O(8) quantum rotors on the square–octagon lattice

Each site of the infinite square–octagon lattice (the 4.8.8 tiling, whose squares are joined by link bonds) has a unit vector n with 8 components, whose squared angular momentum L² has levels l(l + 6). A site has 2 square bonds and 1 link bond.
H = ½ Σ L_i² − 6 Σ_square n_i·n_j − 3 Σ_link n_i·n_j.
Bound the ground-state energy per site, e.

Bounds are rounded outwards (lower ones down, upper ones up). Gaps come from the printed bounds.

Write the coupling as −(15/2)n·γn, where the matrix γ has 0.4 on square bonds and 0.2 on link bonds. Then −1 ≤ γ ≤ 1, and dropping L² gives e ≥ −15/2. Next give each bond the share |γ_ij| of its ends' kinetic energy. Its ground state is rotation invariant, and there it is |γ_ij| times the pendulum L² − 15 cos θ, with cos θ = n_i·n_j, which is tridiagonal on the zonal harmonics C_l, since cos θ C_l = ((l + 6)C_(l+1) + l C_(l−1))/(2l + 6). Its off-diagonal entries are negative, so putting any positive numbers in place of the C_l bounds it by the least ratio of a row's value to its C_l. Successive ratios C_l/C_(l−1) = 0.228, 0.168, 0.13, 0.131, 1, 1, … give at least −3.43. The shares add up to ½ per site, so e ≥ −1.715.

Completing a square gives L_i² ≥ div F_i − F_i² for any tangent field F_i. For a matrix B = b(γ), let F_i be the part of (Bn)_i tangent to the sphere, and s = n_i·(Bn)_i. Then L_i² ≥ 7(B_ii − s) + s² − (Bn)_i², and s² − 7s ≥ −49/4. What is left of H is a quadratic form in unit vectors, which its extreme eigenvalue bounds, so
e ≥ (7/2) tr b − 49/8 − ½ max(b² + 15γ),
with the trace taken per site and the maximum over −1 ≤ γ ≤ 1. Closed walks, with steps u = 0.4 and v = 0.2, give tr γ² = 2u² + v² = 0.36, tr γ⁴ = 8u⁴ + 8u²v² + v⁴ = 0.2576 and tr γ⁶ = 32u⁶ + 60u⁴v² + 18u²v⁴ + v⁶ = 0.197184, while tr γ = tr γ³ = tr γ⁵ = 0.
b = 4.24 − 1.77γ has tr b = 4.24 and b² + 15γ = 17.9776 − 0.0096γ + 3.1329γ² ≤ 21.121, so e ≥ −1.846.
b = 4.31 − 1.87γ − 0.49γ² has tr b = 4.1336 and b² + 15γ = 18.5761 − 1.1194γ − 0.7269γ² + 1.8326γ³ + 0.2401γ⁴ ≤ 18.804, so e ≥ −1.060.
b = 4.25 − 1.76γ − 0.5γ² − 0.24γ³ has tr b = 4.07 and b² + 15γ = 18.0625 + 0.04γ − 1.1524γ² − 0.28γ³ + 1.0948γ⁴ + 0.24γ⁵ + 0.0576γ⁶ ≤ 18.063, so e ≥ −0.912.
The spherical model's b = √(17.24 − 15γ) has tr b ≥ 3.9741 by Gauss quadrature, so e ≥ −0.836.

From above, independent rotors with |ψ|² = exp(κ cos θ) have ⟨cos θ⟩ = m(κ) = I₄(κ)/I₃(κ) and energy (7/8)κm − (15/2)m². At κ = 1.7, m = 0.2053 and e ≤ −0.010. Let h = 15γn. The Jastrow state |ψ|² = exp(½β Σ n·h) has, by parts, the energy ((7/8)β − ½)⟨n·h⟩. Take β = 0.25. Given the neighbours, n·h has the mean |h|m(β|h|). As m(x)/x falls, |h| ≤ 15, and ⟨h²⟩ ≥ 81 by Griffiths' inequality, ⟨n·h⟩ ≥ 5.4m(3.75) ≥ 2.184, and e ≤ −0.614. Let |ψ|² be the distribution of the directions of Gaussian vectors, each component with covariance R = (15 + 4 − 15γ)^(−1/2). Their correlation ρ ≥ 0.2044 and 0.1034 across bonds gives ⟨n_i·n_j⟩ = (1225π/4096)ρ ₂F₁(½, ½; 5; ρ²) ≥ 0.1924 and 0.09720. The kinetic energy is ⅛ of the Fisher information under rotations, which forgetting the lengths can't raise. So it is at most 7(R_ii (R⁻¹)_ii − 1) ≤ 0.6529, and e ≤ 0.6529 − 6 × 0.1924 − 3/2 × 0.09720 ≤ −0.647.

The table collects the lower bounds, by the degree of b. Gaps to −0.647 are relative to the best trial state's |e|, 0.647.
method | e ≥ | gap | seconds
single bonds | −1.715 | 165% | –
degree 1 | −1.846 | 185% | 0.005
degree 2 | −1.060 | 64% | 0.008
degree 3 | −0.912 | 41% | 0.01
degree 5 | −0.856 | 32% | 0.01
degree 8 | −0.837 | 29% | 0.04
square root | −0.836 | 29% | 0.1
So −0.836 ≤ e ≤ −0.647. Second-order perturbation theory gives −(36 + 1/2 × 9)/56 ≈ −0.723, which isn't excluded. Spin waves give −15/2 + 7/2 × 3.619 ≈ 5.17, above a trial state.

With the coupling scaled, and the better lower bound's gap relative to the size of the upper bound:
factor | e ≥ (bonds) | e ≥ (square root) | e ≤ | state | gap
1/8 | −0.03132 | −0.01295 | −0.01125 | Jastrow | 15%
1/4 | −0.1240 | −0.0518 | −0.0445 | Jastrow | 16%
1/2 | −0.481 | −0.208 | −0.171 | Jastrow | 22%
2 | −5.41 | −3.22 | −2.55 | Gaussian | 26%
4 | −14.88 | −10.80 | −9.17 | Gaussian | 18%
16 | −85.79 | −75.47 | −71.51 | product | 5.5%